Making a bootstrap see the offset charge of a loop of three Josephson junctions

Superconducting islands 1 and 2 and the ground, 0, are joined by the junctions 1–0, 1–2 (flux phase π) and 2–0. A junction of the default area, 1, has capacitance C and Josephson energy 0.5, in units of e²/2C. A further capacitance C joins each of 1–0 and 2–0. H = 4(n − g)ᵀc⁻¹(n − g) + V, where c is the capacitance matrix in units of C, nⱼ = −i ∂/∂φⱼ counts Cooper pairs, with no cut-off, the offset charges are g = (0.25, 0), and
  V = −0.5 cos φ₁ − 0.5 cos φ₂ + 0.5 cos(φ₁ − φ₂).
Bound the ground energy E₀.

Bounds, including those on the charging energy, ε and the shift, are rounded outwards (lower ones down, upper ones up). Gaps and percentages come from the printed numbers.

Here c = [3, −1; −1, 3], so the charging energy at g = 0 is 1.5n₁² + n₁n₂ + 1.5n₂². With the offsets it is 1.5n₁² + n₁n₂ + 1.5n₂² − 0.75n₁ − 0.25n₂ + 0.09375. With uⱼ = exp(iφⱼ), n − g has the same commutators as n, so squares alone can't prove more than the ground energy at g = 0. But charges are integers, which makes each of these products P nonnegative:
  n₁(n₁ − 1), n₂(n₂ − 1), (n₁ + n₂)(n₁ + n₂ − 1), (n₁ − n₂)(n₁ − n₂ − 1)

Subtracting
  0.4n₁(n₁ − 1) + 0.1(n₁ + n₂)(n₁ + n₂ − 1)
leaves the charging energy n₁² + 0.8n₁n₂ + 1.4n₂² − 0.25n₁ − 0.15n₂ + 0.09375, which is at least 0.0776 for all real n. Its offset can only raise the energy, so E₀ ≥ 0.0776 + min ε, where ε is the local energy of any exp F under n₁² + 0.8n₁n₂ + 1.4n₂² + V. Take
  F = 0.3 cos φ₁ + 0.25 cos φ₂ − 0.23 cos(φ₁ − φ₂)
  ∂₁F = −0.3 sin φ₁ + 0.23 sin(φ₁ − φ₂)
  ∂₂F = −0.25 sin φ₂ − 0.23 sin(φ₁ − φ₂)
  ε = −0.13107 − 0.1425 cos φ₁ − 0.1086 cos φ₂ + 0.045 cos 2φ₁ + 0.03 cos(φ₁ + φ₂) + 0.102 cos(φ₁ − φ₂) + 0.04375 cos 2φ₂ − 0.0414 cos(2φ₁ − φ₂) − 0.0575 cos(φ₁ − 2φ₂) + 0.04232 cos(2φ₁ − 2φ₂)
A sum of squares proves ε ≥ −0.26, so E₀ ≥ −0.1824. On the charge states (0, −1), (0, 0), (0, 1), (1, −1), (1, 0),
  H = [1.84375, −0.25, 0, −0.25, 0; −0.25, 0.09375, −0.25, 0.25, −0.25; 0, −0.25, 1.34375, 0, 0.25; −0.25, 0.25, 0, 1.59375, −0.25; 0, −0.25, 0.25, −0.25, 0.84375],
and the vector (0.12, 1, 0.14, −0.1, 0.21) gives E₀ ≤ −0.049.

Level L imposes ⟨O†O⟩ ≥ 0 on products of up to L of V's exponentials, or up to L − 1 and one charge, and ⟨O†PO⟩ ≥ 0 on products of up to L − 1. The duals are checked exactly. The gap is the distance to the best upper bound, relative to the shift E₀(g) − E₀(0) ≈ 0.0801.

L | free moments | lower bound without P | with P | gap | seconds
1 | 20 | −0.253 | −0.207 | 1.5 | 0.02
2 | 98 | −0.16848 | −0.08949 | 0.032 | 0.5
3 | 248 | −0.167099 | −0.086983 | 5.9×10⁻⁴ | 9

A trial state with all |nⱼ| ≤ 15 gives E₀ ≤ −0.086936. At g = 0, the last bound without P and a similar trial state put E₀(0) in [−0.167099, −0.167055], so the shift lies in [0.080072, 0.080163]. At level 2 the heaviest term with P is about 0.45 O†PO, with P = n₁(n₁ − 1) and O ≈ 1 + 0.1u₂ − 0.1u₁⁻¹ + 0.1u₁u₂⁻¹ + 0.1u₁⁻¹u₂, rounded to tenths and without any smaller terms.

kept at level 2 (selected cases) | lower bound | part of the full gain
no P | −0.16848 | 0%
only ⟨P⟩ ≥ 0 | −0.12004 | 61.3%
only single islands' P | −0.08997 | 99.4%
only P = n₁(n₁ − 1) | −0.09744 | 89.9%
only P = n₂(n₂ − 1) | −0.16848 | 0%
only P = (n₁ + n₂)(n₁ + n₂ − 1) | −0.11562 | 66.9%
everything | −0.08949 | 100%

The last optimum without P has ⟨n⟩ = g, and its least ⟨P⟩ is ⟨n₁(n₁ − 1)⟩ = −0.14, which no integer charge allows.

As the first offset varies:

g₁ | E₀, from level 2 and a trial state
0 | [−0.1685, −0.1670]
0.1 | [−0.1560, −0.1539]
0.2 | [−0.1177, −0.1152]
0.3 | [−0.0563, −0.0535]
0.4 | [0.0188, 0.0210]